A random-field ferromagnet on the square lattice, repeating every 20 sites

The infinite square lattice consists of the integer points (x, y), with metric R² = x² + y². Spins σ = ±1 have H = −Σ J σσ′ − Σ η σ, with bonds on the pairs at R² = 1. The couplings have periods (5,0) and (0,4). Counting x from 0 along each row, the rows y = 0 to 3 of a cell are abcde, fghij, klmno, pqrst. Two letters name a bond, which may cross into the next cell. Unless listed, J = 1 and η = 0.

Sample 1: η = −1 on f, n, s; η = 1 on b, h, k; η = −3 on q; η = 3 on p; η = −4 on i, o; η = 4 on g.
Sample 2: η = −2 on p; η = 2 on e, f, t; η = −3 on h, r; η = 3 on l; η = −4 on d, g, n, q; η = 4 on a, m, s.
Sample 3: η = −1 on h, p; η = 2 on a, i; η = 3 on j, q; η = −4 on t; η = 4 on s.
Sample 4: η = 1 on b, d, e, h, m, q; η = −2 on c, f, t; η = 2 on l; η = −3 on a; η = 3 on i, j; η = −4 on k, n; η = 4 on g, r.

Bound each sample's ground-state energy per cell, E₀, over all configurations of the infinite lattice.

Per cell, E = −S + 2W, where S is the sum of the strengths |J| and |η|, and W is that sum over the broken (positive) terms. A path of bonds between opposite fields, written [a…b], must break a bond or an end's field. If such paths are weighted so that those through each term add to at most its strength, their total weight is at most W. Those tried here repeat no letter and have at most 6 terms.

Sample 1 has S = 64. Its shortest candidates have 3 terms ([bq], [fg], [fk], [hi], [ko], [pq]), and the best weights give W ≥ 5. Breaking bq, hi, pq, f, k in every cell (a single letter is a field) would pay for these, but gives [glq] no break. Allowing up to 4, 5 terms (22, 76 candidates) gives 8, 10.
The certificate puts weight 1 on [hi], [ko], [pq], [fkp], [glq], [gbq], [otp], [bcrs], [ghmn], [gfjo]. So E₀ ≥ −64 + 2·10 = −44.
Setting σ = −1 on the whole cell breaks b, g, h, k, p, so W = 10 and E₀ = −44. The shortest paths proved 50% of W. A ground state can break terms with spare strength only at zero density, and here these are ab, ae, af, ap, cd, ch, de, di, ds, ej, et, ij, in, kl, lm, mr, no, ns, qr, st, i, o.

Sample 2 has S = 85. Its shortest candidates have 3 terms ([ap], [de], [ds], [fg], [gl], [hm], [lq], [mn], [mr], [ns], [pt], [rs]), and the best weights give W ≥ 12. Breaking ap, de, ds, fg, gl, hm, lq, mn, mr, ns, pt, rs in every cell would pay for these, but gives [abg] no break. Allowing up to 4, 5 terms (41, 130 candidates) gives 15, 16.
The certificate puts weight 1 on [ap], [ds], [de], [fg], [gl], [hm], [lq], [mr], [mn], [ns], [pt], [rs], [abq], [not], [ejih], [lkpq]. So E₀ ≥ −85 + 2·16 = −53.
Setting σ = −1 only on b, c, d, g, h, i, n, q, r breaks ab, de, ds, fg, gl, hm, ij, lq, mn, mr, no, ns, pq, rs, p, so W = 16 and E₀ = −53. The shortest paths proved 75% of W.

Sample 3 has S = 60. Its shortest candidates have 3 terms ([ap], [hi], [pq], [st]), and the best weights give W ≥ 3. Breaking hi, st, p in every cell would pay for these, but gives [apt] no break. Allowing up to 4 terms (11 candidates) gives 6.
The certificate puts weight 1 on [ap], [hi], [st], [aet], [jot], [qpt]. So E₀ ≥ −60 + 2·6 = −48.
Setting σ = +1 on the whole cell breaks h, p, t, so W = 6 and E₀ = −48. The shortest paths proved 50% of W.

Sample 4 has S = 79. Its shortest candidates have 3 terms ([ab], [ae], [bc], [cd], [ch], [cr], [et], [fg], [fj], [in], [kl], [mn]), and the best weights give W ≥ 9. Breaking ab, fg, fj, in, kl, mn, c, e in every cell would pay for these, but gives [apq] no break. Allowing up to 4 terms (58 candidates) gives 14.
The certificate puts weight 1 on [ab], [ch], [cr], [et], [fg], [fj], [in], [kl], [mn], [aej], [dst], [jok], [kpq], [nsr]. So E₀ ≥ −79 + 2·14 = −51.
Setting σ = −1 only on a, f, k, n, o, p, t breaks ab, ae, et, fg, fj, in, jo, kl, mn, ns, pq, st, c, so W = 14 and E₀ = −51. The shortest paths proved 64% of W.

All this took 0.2 s, with the cell's paths already listed.